Ground-state phase diagram of the 3-state Potts model on the rhombohedral lattice of chains

The infinite rhombohedral lattice of chains consists of the integer points (x, y, z) with x − y ≡ z mod 3, with metric R² = 10x² + 10xy + 10y² + z². Each site has one of 3 colours s, and H = Σ J δ(sᵢ, sⱼ), counting each pair once, with couplings labelled by symmetry class.

class | R² | example | pairs per site
1 | 9 | (0,0,0) to (0,0,3) | 1
2 | 11 | (0,0,0) to (1,0,1) | 3
3 | 14 | (0,0,0) to (0,1,2) | 3

Bound the ground-state energy per site, E₀, for all real J₁, J₂ and J₃.

With spatial averages P = ⟨δ(sᵢ, sⱼ)⟩, the energy per site is E = J₁P₁ + 3J₂P₂ + 3J₃P₃. An inequality that holds in every state of a small cluster can be averaged over all the cluster's symmetry images. That makes it a linear constraint on these moments in any configuration, periodic or not. Below, a, b, c, … are the values on a cluster's sites, in order, and brackets give the classes of their pairs.

On the triangle a (0,0,0), b (1,0,1), c (0,0,3) [ac in class 1; ab in 2; bc in 3], weights −1, 1, 1 give ⟨Σ N²⟩ = 3 − 2P₁ − 2P₂ + 2P₃ ≥ 1, or L₁ = 1 − P₁ − P₂ + P₃ ≥ 0. Here N is the total weight of the sites of one colour, and 3 integers with a given sum have the least Σ N² when as equal as possible.
On the sites of L₁, weights 1, 1, −1 give ⟨Σ N²⟩ = 3 − 2P₁ + 2P₂ − 2P₃ ≥ 1, or L₂ = 1 − P₁ + P₂ − P₃ ≥ 0.
On the triangle a (0,0,0), b (1,0,1), c (0,1,2) [ab, bc in 2; ac in 3], weights 1, −1, 1 give ⟨Σ N²⟩ = 3 − 4P₂ + 2P₃ ≥ 1, or L₃ = 1 − 2P₂ + P₃ ≥ 0.
On the sites of L₁, weights 1, −1, 1 give ⟨Σ N²⟩ = 3 + 2P₁ − 2P₂ − 2P₃ ≥ 1, or L₄ = 1 + P₁ − P₂ − P₃ ≥ 0.
On the tetrahedron a (0,0,0), b (1,0,1), c (0,1,2), d (0,0,3) [ad in 1; ab, bc, cd in 2; ac, bd in 3], unit weights give ⟨Σ N²⟩ = 4 + 2P₁ + 6P₂ + 4P₃ ≥ 4+1+1, or L₅ = −1 + P₁ + 3P₂ + 2P₃ ≥ 0.

These, with the obvious P₁ ≥ 0, P₂ ≥ 0 and P₃ ≥ 0, enclose a polytope with 8 vertices. As E is linear, its least value at a vertex bounds E₀ from below.

vertex | k with Lₖ = 0 | P₁ | P₂ | P₃ | E
I | 1, 2, 3, 4 | 1 | 1 | 1 | J₁ + 3J₂ + 3J₃
II | 3, 4 | 0 | 2/3 | 1/3 | 2J₂ + J₃
III | 2, 4 | 0 | 0 | 1 | 3J₃
IV | 1, 2, 5 | 1 | 0 | 0 | J₁
V | 5 | 0 | 1/3 | 0 | J₂
VI | 1, 3 | 1/2 | 1/2 | 0 | (J₁ + 3J₂)/2
VII | 5 | 0 | 0 | 1/2 | 3J₃/2
VIII | 3 | 0 | 1/2 | 0 | 3J₂/2

Periodic structures realize these:
I: colour 1 everywhere.
II: colour 1 where x + z ≡ 0 mod 2; otherwise colour 2 (2-site cell).
III: colour 1 where z ≡ 0 mod 2; otherwise colour 2 (2-site cell).
IV: colour 1 where z ≡ 0 mod 3; colour 2 for 2; otherwise colour 3 (3-site cell).
V: colour 1 where 2x + y − 2z ≡ 0 mod 9; colour 2 for 3; otherwise colour 3 (3-site cell).
VI: colour 1 where z ≡ 0, 1 mod 4; otherwise colour 2 (4-site cell).
VII: colour 1 where z ≡ 0 mod 4; colour 2 for 2; otherwise colour 3 (4-site cell).
VIII: colour 1 where z ≡ 0, 1 mod 6; colour 2 for 4, 5; otherwise colour 3 (6-site cell).

As all 8 are realized, the bound is always exact. A realized vertex is a ground state wherever no adjacent vertex (in brackets) is lower, for example:
II: J₁ + J₂ + 2J₃ ≥ 0 (I), J₃ ≥ J₂ (III), J₂ + 2J₃ ≤ 0 (VIII).
III: J₁ + 3J₂ ≥ 0 (I), J₂ ≥ J₃ (II), J₁ ≥ 3J₃ (IV), J₃ ≤ 0 (VII).
IV: J₂ + J₃ ≥ 0 (I), 3J₃ ≥ J₁ (III), J₂ ≥ J₁ (V), 3J₂ ≥ J₁ (VI), 3J₃ ≥ 2J₁ (VII).
V: J₁ ≥ J₂ (IV), 3J₃ ≥ 2J₂ (VII), J₂ ≥ 0 (VIII).
VI: J₁ + 3J₂ + 6J₃ ≥ 0 (I), J₁ ≥ 3J₂ (IV), J₁ ≤ 0 (VIII).
VII: J₃ ≥ 0 (III), 2J₁ ≥ 3J₃ (IV), 2J₂ ≥ 3J₃ (V).
VIII: J₂ + 2J₃ ≥ 0 (II), J₂ ≤ 0 (V), J₁ ≥ 0 (VI).

The last table starts from the box in which each moment has its own range, and admits the Lₖ by cluster size. It counts the region's vertices and those that a structure realizes. The searches whose results were kept took 0.2 s.

inequalities | vertices | realized | relative volume
none | 8 | 3 | 2.48
up to 3 sites | 7 | 6 | 1.07
up to 4 sites | 8 | 8 | 1.00